⁹⁵Zr in the d5/2–s1/2–d3/2–g7/2 shell model with a contact force

⁹⁵Zr is modelled as five neutrons outside an inert ⁹⁰Zr core, in the finite basis of the orbits 1d5/2, 2s1/2, 1d3/2 and 0g7/2 at ε = 0, 1.2, 2 and 2.2 MeV. They interact only through the contact force −C b³ δ(r₁ − r₂), for oscillator orbitals of length b, with C = 60 MeV. Bound the ground-state energy E, the lowest of 1,651 levels.

Bounds are rounded outwards (lower ones down, upper ones up). Gaps come from the printed numbers, and each set of other percentages is rounded to sum to 100%, counting any unlisted rest.

Some diagonal elements of the interaction V, in MeV:
d5/2–d5/2, J = 0, 2, 4: −2.10, −0.48, −0.20
d5/2–s1/2, J = 2, 3: −0.54, 0
d5/2–d3/2, J = 1…4: 0, −0.24, 0, −0.80
s1/2–s1/2, J = 0: −1.92
s1/2–d3/2, J = 1, 2: 0, −0.36
d3/2–d3/2, J = 0, 2: −1.40, −0.28
Between J = 0 pairs in d5/2, s1/2, d3/2, g7/2, V ≈ [−2.10, −0.78, −1.71, −1.09; −0.78, −1.92, −0.64, −0.55; −1.71, −0.64, −1.40, −0.89; −1.09, −0.55, −0.89, −2.30].

Average over all determinants of (d5/2)⁵. Pair counts times means of the unrounded V are 10·(−0.4196) for d5/2–d5/2. With Σε = 0, this centroid gives E ≤ −4.19.

H is the sum over 10 pairs of V + (ε₁ + ε₂)/4, whose lowest eigenvalues are at least −4.320 (J = 0), −1.369 (J = 2), −0.896 (J = 0) and −0.707 (J = 4). So E ≥ 10·(−4.320) ≥ −43.20. By Sasaki's bound one pair state holds at most (5 − 1)/2 = 2 pairs, so filling the multiplets gives E ≥ 2·(−4.320) + 8·(−1.369) ≥ −19.60.

Minimizing ⟨H⟩ over two-body density matrices that obey necessary conditions gives a lower bound. Coupled to good angular momentum, the matrix has 94 entries. D, Q and G require ⟨O†O⟩ ≥ 0 for O = aa, a†a† and a†a, and T1 and T2 require ⟨O†O + OO†⟩ ≥ 0 for a†a†a† and a†a†a, in blocks labelled by the rank of O. Where a row's optimum clearly violates a block not yet imposed, one is named.
conditions | blocks, largest size | E ≥ | gap | violated eigenvalue | time
D | 7, 8 | −43.20 | 2129% | G(1): −1.2 | 20 ms
DQ | 14, 8 | −43.20 | 2129% | G(1): −1.2 | 30 ms
DG | 15, 13 | −7.98 | 117% | T2(3/2): −0.033 | 50 ms
DQG | 22, 13 | −7.98 | 117% | T2(3/2): −0.033 | 60 ms
+T1 | 31, 28 | −7.98 | 117% | T2(3/2): −0.033 | 0.2 s
+T2 | 41, 89 | −7.87 | 110% | – | 2 s
From above, Hartree–Fock (70 ms) gives −4.28 and diagonalization (1,651 states, 30 ms) gives −5.94. So −7.87 ≤ E ≤ −5.94 MeV, with the lower bound from the +T2 row, whose own certificate isn't printed. Gaps to that upper bound are shares of 1.75 MeV, the trial state's gain below the centroid.

In the trial state, the DQG certificate's squares make up its gap of 2.04 MeV (G 98%, D 2%). Of its 8 G blocks, these matter most. Listed, from unrounded values, are the lowest eigenvalue at the DQ optimum, the MeV lost if the block is dropped, its squares' value in the trial state, and the main transitions in its leading square.
block | eigenvalue | loss | value | transitions
(1) | −1.19 | 5.9 | 0.84 | 90% g7/2→g7/2, 5% d3/2→d3/2
(3) | −1.19 | 1.2 | 0.67 | 65% g7/2→g7/2, 17% g7/2→d3/2, 5% d3/2→g7/2
(2) | −1.06 | 0.018 | 0.27 | 35% d3/2→d5/2, 31% s1/2→d5/2, 11% d5/2→s1/2
(5) | −1.19 | 0.0055 | 0.20 | 56% g7/2→g7/2, 33% d5/2→d5/2, 6% g7/2→d5/2

The orbits' occupations (uncertified), and the number of pairs in the fullest J = 0 state, with I the total spin:
optimum | d5/2 | s1/2 | d3/2 | g7/2 | pairs | ⟨I²⟩
DQ | 2.38 | 0.63 | 1.05 | 0.94 | 10.00 | −120.1
DQG | 3.62 | 0.44 | 0.58 | 0.36 | 1.77 | 0.006
+T1 | 3.62 | 0.44 | 0.58 | 0.36 | 1.77 | 0.006
+T2 | 3.59 | 0.46 | 0.60 | 0.35 | 1.78 | 0.03
Hartree–Fock | 4.97 | 0.01 | 0.02 | <0.001 | 0.66 | 8.8
diagonalization | 3.90 | 0.39 | 0.45 | 0.25 | 1.11 | 8.8
The +T2 optimum is still no state, as an odd number of nucleons has ⟨I²⟩ ≥ 3/4.

Neighbouring nuclei, with the same H, have these two lower bounds and upper bound:
nucleus | DQG | +T2 | E ≤
⁹³Zr | −4.90 | −4.88 | −3.12
⁹⁴Zr | −6.47 | −6.41 | −6.39
⁹⁵Zr | −7.98 | −7.87 | −5.94
⁹⁶Zr | −9.43 | −9.26 | −9.23
⁹⁷Zr | −10.75 | −10.54 | −8.49
Removing a neutron from ⁹⁵Zr changes E by −0.47 to 1.48 MeV. E(⁹⁴Zr) + E(⁹⁶Zr) − 2E(⁹⁵Zr) is between −3.79 and 0.12, which leaves its sign open.